Lowest energy at 1 flux quantum per cell in a rectangular lattice with plane group pm

A spinless charge in the infinite plane has H = (−i∇ − A)² + V, with

V = 0.1 C₁ + 0.05 C₂ − 0.1 C₃
C₁ = cos y
C₂ = sin y
C₃ = cos x cos y

The coordinates are the phases bᵢ·r of the cell's reciprocal basis, so ∇² = ∂x² + 0.5∂y², with energies in units of ħ²b₁²/2m. Reciprocal vectors G = (h, j) have integer entries, and |G|² = h² + 0.5j². Lengths are in units of 1/b₁. The field B = curl A is uniform, and B times the cell's area is 2π × 1. Bound the bottom E₀ of the spectrum.

Bounds are rounded outwards (lower ones down, upper ones up) unless marked ≈, and the factors exp(−X/2) and √(1 − exp(−X)) below are rounded up. Percentages come from the printed numbers.

The cell's area is 4π²/√0.5, so B ≈ 0.1125395, and without V the Landau levels are (2n + 1)B. Term by term V ≥ −(0.1×1 + 0.05×1 + 0.1×1) = −0.25, and subdividing the cell proves V ≥ v = −0.207. Hence E₀ ≥ B + v ≥ −0.0945. By the diamagnetic inequality, E₀ is also at least its value with no field, which plane waves put above −0.0140. To mix the two, let K = (−i∇ − A)² ≥ B and write H = 0.7K + (0.3K + V). The bracket is at least the bottom of −0.3∇² + V, which plane waves put above −0.0416. So E₀ ≥ 0.7B − 0.0416 ≥ 0.0371, better than either.

Let P project on the lowest Landau level. It turns a wave exp(iG·r) into exp(−X/2) times a unitary, with X = |G|²/2B. These are the waves of V and V²:

wave | G² | sum of coefficients' sizes ≤ | X | exp(−X/2) ≤
C₁ | 0.5 | 1 | 2.221 | 0.330
C₂ | 0.5 | 1 | 2.221 | 0.330
C₃ | 1.5 | 1 | 6.664 | 0.036
C₄ = cos x | 1 | 1 | 4.44 | 0.109
C₅ = cos 2y | 2 | 1 | 8.89 | 0.012
C₆ = sin 2y | 2 | 1 | 8.89 | 0.012
C₇ = cos x cos 2y | 3 | 1 | 13.3 | 0.002
C₈ = cos x sin 2y | 3 | 1 | 13.3 | 0.002
C₉ = cos 2x | 4 | 1 | 17.8 | 0.001
C₁₀ = cos 2x cos 2y | 6 | 1 | 26.7 | 0.001

So ‖PVP‖ ≤ 0.1×0.33 + 0.05×0.33 + 0.1×0.036 = 0.0531. Each wave leaks out of the level with amplitude √(1 − exp(−X)), so the squared coupling to higher levels is at most (0.1×0.945 + 0.05×0.945 + 0.1×1)² ≤ 0.0585. It's also at most ‖PV²P‖, and
V² = 0.00875 − 0.01 C₄ + 0.00625 C₅ + 0.005 C₆ − 0.01 C₇ − 0.005 C₈ + 0.0025 C₉ + 0.0025 C₁₀
makes that at most 0.00875 + 0.01×0.109 + 0.00625×0.012 + 0.005×0.012 + 0.01×0.002 + 0.005×0.002 + 0.0025×0.001 + 0.0025×0.001 ≤ 0.0101. The two blocks of H are at least B − 0.0531 ≥ 0.05943 and 3B + v ≥ 0.13061. The 2×2 matrix with that diagonal and squared coupling 0.0101 gives E₀ ≥ −0.0116, which is no improvement. From above, the level's Gaussian state damps each wave by exp(−X). Centred at (1, 7/6)π, where C₁ ≈ −0.866, C₂ ≈ −0.500 and C₃ ≈ 0.866, it gives E₀ ≤ 0.1004.

The unitaries for (1, 0) and (0, 1) commute up to exp(±2πi × 1), so they reduce to plain phases exp(iθ₁) and exp(iθ₂). Now let P keep N levels. At each θ, Ritz's method gives an upper bound. Any E < (2N + 1)B + v is a lower one if no eigenvalue falls below it on subtracting [PV²P − (PVP)²]/[(2N + 1)B + v − E] (Schur). The best state's energy is stationary in θ, so a grid of half-spacing δ misses it by at most ½Σ|V(G)|(|h| + |j|)²δ² ≈ 0.256δ², an allowance that the lower bounds include.

N | (2N + 1)B + v | E₀ ≥ | E₀ ≤ | width/(B − E₀) | allowance for θ | time
1 | 0.13 | 0.0065 | 0.0727 | 137% | 0.00087 | 0.3 s
2 | 0.36 | 0.0499 | 0.0726 | 47% | 9.6×10⁻⁵ | 0.5 s
4 | 0.81 | 0.0617 | 0.0668 | 11% | 9.6×10⁻⁵ | 0.5 s
8 | 1.71 | 0.06410 | 0.06459 | 1.0% | 1.1×10⁻⁵ | 0.7 s
32 | 7.11 | 0.064236 | 0.064248 | 0.025% | 1.1×10⁻⁵ | 1.4 s

So 0.064236 ≤ E₀ ≤ 0.064248, and the lattice lowers the energy by between 0.048291 and 0.048304. The lowest level's upper bound alone finds 82% of the proved 0.048291. At other fields:

flux quanta | B | E₀ | B − E₀
0 | 0 | [−0.0140, −0.0139] | [0.0139, 0.0140]
1 | 0.1125395 | [0.064236, 0.064248] | [0.048291, 0.048304]
2 | 0.22508 | [0.1551, 0.1554] | [0.0696, 0.0700]